Where Temple's bound loses for ¹Ag, ³B₂u and ³B₃u in H₆⁴⁺ (2 × 3 ladder, R = 2 bohr)

Two electrons move in the continuum around fixed nuclei: H(1), H(2) and H(3) are one row of a square grid of spacing R, and H(4), H(5) and H(6) lie beside them in that order, where R = 2. In atomic units Ĥ = h₁ + h₂ + 1/r₁₂, with h = −∇²/2 − 1/r_H(1) − 1/r_H(2) − 1/r_H(3) − 1/r_H(4) − 1/r_H(5) − 1/r_H(6). Energies omit the nuclear repulsion, 7·1/2 + 4·1/2.8284 + 2·1/4 + 2·1/4.4721 ≈ 5.861. The point group is D2h, with H(1) at (−1.00, −2.00, 0) and H(2) at (−1.00, 0, 0) and the others placed by symmetry. In each of the sectors ¹Ag (totally symmetric), ³B₂u (transforming like y) and ³B₃u (transforming like x), the levels are E₀ ≤ E₁ ≤ …, with each multiplet counted once. How is a trial function's residual spread over kinetic energy, and what does weighting it gain?

Bounds are rounded outwards (lower ones and ρ down, upper ones up), and gaps and percentages come from the printed numbers. Gaps, w and w·m are rounded up, and shares of ‖r‖² down.

Certified lower bounds on the levels of h include −2.9008 (1ag), −2.4510 (1b₂u), −2.3430 (1b₃u), −2.0658 (2ag), −1.5585 (2b₃u) and −1.3597 (2b₂u). Their sums bound the levels of Ĥ, as the repulsion is positive. Bazley's projection, 1/r₁₂ ≥ (Q r₁₂ Q)⁻¹ with Q spanned by the pairs of 36 orbitals, restores part of it:

sector | some low configurations without repulsion | Bazley's E₀ ≥ | Bazley's E₁ ≥
¹Ag | (1ag)² −5.8016, 1ag 2ag −4.9666, (1b₂u)² −4.9020 | −5.2507 | −4.5781
³B₂u | 1ag 1b₂u −5.3518, 1b₂u 2ag −4.5168, 1ag 2b₂u −4.2605 | −4.9842 | −4.1986
³B₃u | 1ag 1b₃u −5.2438, 1ag 2b₃u −4.4593, 1b₃u 2ag −4.4088 | −4.8370 | −4.1237

For a normalized ψ of K symmetrized correlated Gaussians, λ = ⟨Ĥ⟩ is an upper bound and r = (Ĥ − λ)ψ is the residual. If λ < ρ ≤ E₁, then (Ĥ − E₀)(Ĥ − ρ) ≥ 0, which gives Temple's E₀ ≥ λ − ‖r‖²/(ρ − λ). Even with half its kinetic energy, h is certified to stay above −3.6. So with T the electrons' kinetic energy and any s > 0, Ĥ + c ≥ (T + s)/2 for c = 7.2 + s/2. Dividing the product by Ĥ + c discounts the residual's short wavelengths, and gives the weighted bound E₀ ≥ λ − μ(ρ + c)/(ρ − λ) for a certified μ ≥ 2⟨r|(T + s)⁻¹|r⟩. Both norms are rounded up far enough to cover the rounding of λ.

Both norms come from m(t) = ⟨r|exp(−tT)|r⟩, in which kinetic energies above about 1/t are damped: ‖r‖² = m(0), and μ must be at least 2∫exp(−st)m(t)dt over t > 0. That integrand is convex, so trapezoids overestimate it, and any μ ≥ Σ w·m will do. The weight w is exp(−st) times the lengths of the intervals beside t, with 2/s for the unbounded one. Each sector's first table has m for several bases, and that sum for the largest, all rounded up. Its second compares some smaller bases' gaps with their error, estimated by the height δ of their λ above the best one.

¹Ag has ρ = −4.579, s = 1 and c = 7.7:

t | m, K = 8 | m, K = 32 | m, K = 128 | w | w·m
0 | 0.515 | 0.164 | 0.0289 | 0.000100 | 2.89×10⁻⁶
0.0001 | not computed | not computed | 0.00280 | 0.000500 | 1.40×10⁻⁶
0.0005 | not computed | 0.0484 | 0.00106 | 0.00190 | 2.02×10⁻⁶
0.002 | 0.269 | 0.0201 | 0.000387 | 0.00949 | 3.68×10⁻⁶
0.01 | 0.116 | 0.00777 | 0.000130 | 0.0476 | 6.19×10⁻⁶
0.05 | 0.0324 | 0.00207 | 3.85×10⁻⁵ | 0.181 | 6.97×10⁻⁶
0.2 | 0.00879 | 0.000463 | 7.22×10⁻⁶ | 0.778 | 5.62×10⁻⁶
1 | 0.000796 | 2.92×10⁻⁵ | 3.76×10⁻⁷ | 1.04 | 3.92×10⁻⁷

The sum is at most 2.92×10⁻⁵. With μ = 2.93×10⁻⁵ and λ = −5.232919 the gap is 2.93×10⁻⁵·3.121/0.653919 ≤ 0.000140, against Temple's 0.0289/0.653919 ≤ 0.0442. So E₀ ∈ [−5.233059, −5.232919].

K | λ | δ | ‖r‖² | μ | Temple gap/δ | weighted gap/δ
2 | −5.167 | 0.0659 | 0.934 | 0.140 | 24 | 11
4 | −5.205 | 0.0279 | 0.655 | 0.0587 | 38 | 10
8 | −5.222 | 0.0109 | 0.515 | 0.0228 | 73 | 10
16 | −5.2300 | 0.00292 | 0.293 | 0.00682 | 154 | 11
32 | −5.23234 | 0.000579 | 0.164 | 0.00151 | 434 | 12

³B₂u has ρ = −4.199, s = 1 and c = 7.7:

t | m, K = 8 | m, K = 32 | m, K = 128 | w | w·m
0 | 0.413 | 0.154 | 0.0254 | 0.000100 | 2.54×10⁻⁶
0.0001 | not computed | not computed | 0.00224 | 0.000500 | 1.12×10⁻⁶
0.0005 | not computed | 0.0399 | 0.000785 | 0.00190 | 1.50×10⁻⁶
0.002 | 0.180 | 0.0139 | 0.000300 | 0.00949 | 2.85×10⁻⁶
0.01 | 0.0747 | 0.00493 | 9.48×10⁻⁵ | 0.0476 | 4.52×10⁻⁶
0.05 | 0.0264 | 0.00155 | 2.54×10⁻⁵ | 0.181 | 4.60×10⁻⁶
0.2 | 0.00752 | 0.000357 | 4.72×10⁻⁶ | 0.778 | 3.68×10⁻⁶
1 | 0.000546 | 2.19×10⁻⁵ | 2.46×10⁻⁷ | 1.04 | 2.56×10⁻⁷

The sum is at most 2.11×10⁻⁵. With μ = 2.11×10⁻⁵ and λ = −4.9762471 the gap is 2.11×10⁻⁵·3.501/0.7772471 ≤ 0.0000951, against Temple's 0.0254/0.7772471 ≤ 0.0327. So E₀ ∈ [−4.9763422, −4.9762471].

K | λ | δ | ‖r‖² | μ | Temple gap/δ | weighted gap/δ
2 | −4.897 | 0.0792 | 0.769 | 0.121 | 14 | 7.7
4 | −4.955 | 0.0212 | 0.592 | 0.0427 | 37 | 9.3
8 | −4.9676 | 0.00865 | 0.413 | 0.0174 | 62 | 9.2
16 | −4.9740 | 0.00225 | 0.256 | 0.00535 | 147 | 11
32 | −4.97581 | 0.000437 | 0.154 | 0.00111 | 454 | 11

³B₃u has ρ = −4.124, s = 1 and c = 7.7:

t | m, K = 8 | m, K = 32 | m, K = 128 | w | w·m
0 | 0.500 | 0.128 | 0.0305 | 0.000100 | 3.05×10⁻⁶
0.0001 | not computed | not computed | 0.00312 | 0.000500 | 1.56×10⁻⁶
0.0005 | not computed | 0.0295 | 0.00101 | 0.00190 | 1.92×10⁻⁶
0.002 | 0.228 | 0.0157 | 0.000374 | 0.00949 | 3.55×10⁻⁶
0.01 | 0.0952 | 0.00624 | 0.000127 | 0.0476 | 6.05×10⁻⁶
0.05 | 0.0347 | 0.00177 | 3.55×10⁻⁵ | 0.181 | 6.43×10⁻⁶
0.2 | 0.00919 | 0.000401 | 6.43×10⁻⁶ | 0.778 | 5.01×10⁻⁶
1 | 0.000574 | 2.52×10⁻⁵ | 2.84×10⁻⁷ | 1.04 | 2.96×10⁻⁷

The sum is at most 2.79×10⁻⁵. With μ = 2.79×10⁻⁵ and λ = −4.827544 the gap is 2.79×10⁻⁵·3.576/0.703544 ≤ 0.000142, against Temple's 0.0305/0.703544 ≤ 0.0434. So E₀ ∈ [−4.827686, −4.827544].

K | λ | δ | ‖r‖² | μ | Temple gap/δ | weighted gap/δ
2 | −4.760 | 0.0675 | 0.908 | 0.114 | 21 | 9.5
4 | −4.797 | 0.0305 | 0.640 | 0.0524 | 31 | 9.1
8 | −4.816 | 0.0115 | 0.500 | 0.0218 | 63 | 9.8
16 | −4.8247 | 0.00284 | 0.266 | 0.00628 | 134 | 11
32 | −4.82705 | 0.000494 | 0.128 | 0.00123 | 369 | 13

At most 2.72 m(t) of ‖r‖² can lie at kinetic energies T < 1/t, so the rest lies higher. That share is shown for the largest basis, using a lower bound on its ‖r‖². The table also gives the factors by which the error and the two norms fall as K grows, and the enclosure's width relative to the ionization energy (the ion's ground energy, from a separate trial function, less this level's upper bound: −2.899 + 5.232 = 2.333 for ¹Ag, −2.899 + 4.976 = 2.077 for ³B₂u, −2.899 + 4.827 = 1.928 for ³B₃u).

sector | share of ‖r‖² | K | δ falls by | μ by | ‖r‖² by | width | seconds for the largest basis
¹Ag | 1 − 2.72·0.00280/0.0288 ≥ 73% at T > 10000 | 8 → 32 | 19 | 15 | 3.1 | 0.0060% | 59
³B₂u | 1 − 2.72·0.00224/0.0253 ≥ 75% at T > 10000 | 8 → 32 | 20 | 16 | 2.7 | 0.0046% | 64
³B₃u | 1 − 2.72·0.00312/0.0304 ≥ 72% at T > 10000 | 8 → 32 | 23 | 18 | 3.9 | 0.0074% | 66